Charge transfer with three strictly correlated electrons on 9 sites of a triangular lattice

A finite lattice model has three electrons, at most one per site. Along two unit vectors at 60°, the sites are A (0,0), B (0,1), C (2,0), D (3,0), E (2,1), F (3,1), G (4,1), H (2,2), J (3,2):

  A   C D
   B   E F G
        H J

The Coulomb pair energy 100/r is rounded to w = 100, 58, 50, 38, 33, 29, 28, 25, 23, 22 at squared distances r² = 1, 3, 4, 7, 9, 12, 13, 16, 19, 21. For 0 ≤ x ≤ 0.8 the mean occupations are ρ = A 0.1, B 0.1, C x, D 0.7, E 0.4, F 0.4, G 0.2, H 0.8 − x, J 0.3. A plan is a mixture of configurations (lists of occupied sites) with these means, and V(x) is the least mean repulsion of any plan.

The pair energies are
    B  C   D   E   F   G   H   J
A 100 50  33  38  28  22  29  23
B     58  38  50  33  25  38  28
C        100 100  58  38  50  38
D            100 100  58  58  50
E                100  50 100  58
F                    100 100 100
G                         58 100
H                            100

Lower bounds. For a potential u on the sites, let c be the least of repulsion minus summed u over the 84 configurations. Averaging over a plan gives V(x) ≥ c + Σ u_i ρ_i(x), a line of slope u_C − u_H. Each u below is optimal at the stated x, and a configuration that attains c is in brackets.
1. At x = 0, u = (0, 14, 51, 101, 135, 138, 54, 135, 88) has c = 120 − 236 = −116 (ADH) and Σuρ = 326.5 − 84x, so V ≥ 210.5 − 84x.
2. At x = 0.8, u = (0, 13, 102, 122, 122, 107, 37, 57, 37) has c = 136 − 209 = −73 (ACF) and Σuρ = 242.4 + 45x, so V ≥ 169.4 + 45x.
3. Lines 1 and 2 cross at x ≈ 0.32, where u = (0, 10, 88, 116, 109, 116, 54, 75, 54) has c = 161 − 232 = −71 (ADF) and Σuρ = 259.2 + 13x, so V ≥ 188.2 + 13x.
4. Lines 1 and 3 cross at x ≈ 0.23, where u = (0, 14, 76, 126, 135, 138, 54, 101, 54) has c = 120 − 227 = −107 (ADH) and Σuρ = 306.6 − 25x, so V ≥ 199.6 − 25x.
5. Lines 2 and 3 cross at x ≈ 0.59, where u = (0, 13, 100, 122, 120, 122, 52, 72, 52) has c = 136 − 222 = −86 (ACF) and Σuρ = 267.1 + 28x, so V ≥ 181.1 + 28x.
6. Lines 1 and 4 cross at x ≈ 0.18, where u = (0, 14, 51, 101, 135, 138, 54, 126, 79) has c = 120 − 227 = −107 (ADH) and Σuρ = 316.6 − 75x, so V ≥ 209.6 − 75x.
7. Lines 3 and 5 cross at x ≈ 0.47, where u = (0, 10, 89, 114, 109, 114, 52, 72, 52) has c = 136 − 203 = −67 (ACF) and Σuρ = 253.6 + 17x, so V ≥ 186.6 + 17x.
8. Lines 2 and 5 cross at x ≈ 0.69, where u = (0, 13, 102, 122, 122, 122, 52, 72, 52) has c = 136 − 224 = −88 (ACF) and Σuρ = 267.9 + 30x, so V ≥ 179.9 + 30x.

Upper bounds. At both ends, and wherever the highest line changes, a plan attains it:
x = 0: 0.3 DFH + 0.2 DEJ + 0.2 EGH + 0.1 ADH + 0.1 BFH + 0.1 DHJ costs 0.3·258 + 0.2·208 + 0.2·208 + 0.1·120 + 0.1·171 + 0.1·208 = 210.5.
Lines 1 and 6, x = 0.9/9 = 0.1: 0.3 DEJ + 0.2 DFH + 0.1 ADH + 0.1 BFH + 0.1 CFH + 0.1 DGH + 0.1 EGH costs 0.3·208 + 0.2·258 + 0.1·120 + 0.1·171 + 0.1·208 + 0.1·174 + 0.1·208 = 202.1.
Lines 6 and 4, x = 10/50 = 0.2: 0.3 DEJ + 0.2 CFH + 0.2 DGH + 0.1 AEF + 0.1 BDH + 0.1 DFH costs 0.3·208 + 0.2·208 + 0.2·174 + 0.1·166 + 0.1·134 + 0.1·258 = 194.6.
Lines 4 and 3, x = 11.4/38 = 0.3: 0.3 CFH + 0.3 DEJ + 0.1 ADH + 0.1 BDF + 0.1 DEG + 0.1 DGH costs 0.3·208 + 0.3·208 + 0.1·120 + 0.1·171 + 0.1·208 + 0.1·174 = 192.1.
Lines 3 and 7, x = 1.6/4 = 0.4: 0.3 DEJ + 0.2 CFH + 0.1 ADF + 0.1 BDF + 0.1 CDH + 0.1 CGH + 0.1 DEG costs 0.3·208 + 0.2·208 + 0.1·161 + 0.1·171 + 0.1·208 + 0.1·146 + 0.1·208 = 193.4.
Lines 7 and 5, x = 5.5/11 = 0.5: 0.2 CFH + 0.2 DEG + 0.2 DEJ + 0.1 ACF + 0.1 BDF + 0.1 CDH + 0.1 CDJ costs 0.2·208 + 0.2·208 + 0.2·208 + 0.1·136 + 0.1·171 + 0.1·208 + 0.1·188 = 195.1.
Lines 5 and 8, x = 1.2/2 = 0.6: 0.2 DEG + 0.2 DEJ + 0.1 ACF + 0.1 BCF + 0.1 CDF + 0.1 CDH + 0.1 CDJ + 0.1 CFH costs 0.2·208 + 0.2·208 + 0.1·136 + 0.1·149 + 0.1·258 + 0.1·208 + 0.1·188 + 0.1·208 = 197.9.
Lines 8 and 2, x = 10.5/15 = 0.7: 0.2 CDF + 0.2 DEJ + 0.1 ACF + 0.1 BCF + 0.1 CDH + 0.1 CDJ + 0.1 CEG + 0.1 DEG costs 0.2·258 + 0.2·208 + 0.1·136 + 0.1·149 + 0.1·208 + 0.1·188 + 0.1·188 + 0.1·208 = 200.9.
x = 0.8: 0.3 CDF + 0.2 CDJ + 0.2 CEG + 0.1 ADE + 0.1 BCF + 0.1 DEJ costs 0.3·258 + 0.2·188 + 0.2·188 + 0.1·171 + 0.1·149 + 0.1·208 = 205.4.
Mixing neighbouring plans attains it in between, so V is exact throughout. Its greatest sag below its end-to-end chord is 16.49, and relative to that the largest gap was 52% with 2 lines, 16% with 3, 10% with 4, 4.6% with 5, 1.8% with 6 and 1.1% with 7.

At a kink two potentials are optimal, so their difference stops a combination of counts n from fluctuating:
x | slope | in every optimal plan
0.1 | −84 → −75 | n(HJ) = 1
0.2 | −75 → −25 | n(CD) − n(HJ) = 0
0.3 | −25 → 13 | 6n(C) − 2n(B) − 5n(D) − 11n(F) − 13n(EH) = −18, and also n(CD) = 1
0.4 | 13 → 17 | 3n(C) + 2n(ABE) − n(H) = 2, and also n(ABCE) = 1
0.5 | 17 → 28 | 11n(CE) + 8n(DF) + 3n(B) = 19, and also n(BCE) = 1
0.6 | 28 → 30 | n(CE) = 1
0.7 | 30 → 45 | n(FGHJ) = 1
For any bias b between −75 and −25, V(x) − bx is least at x = 0.2.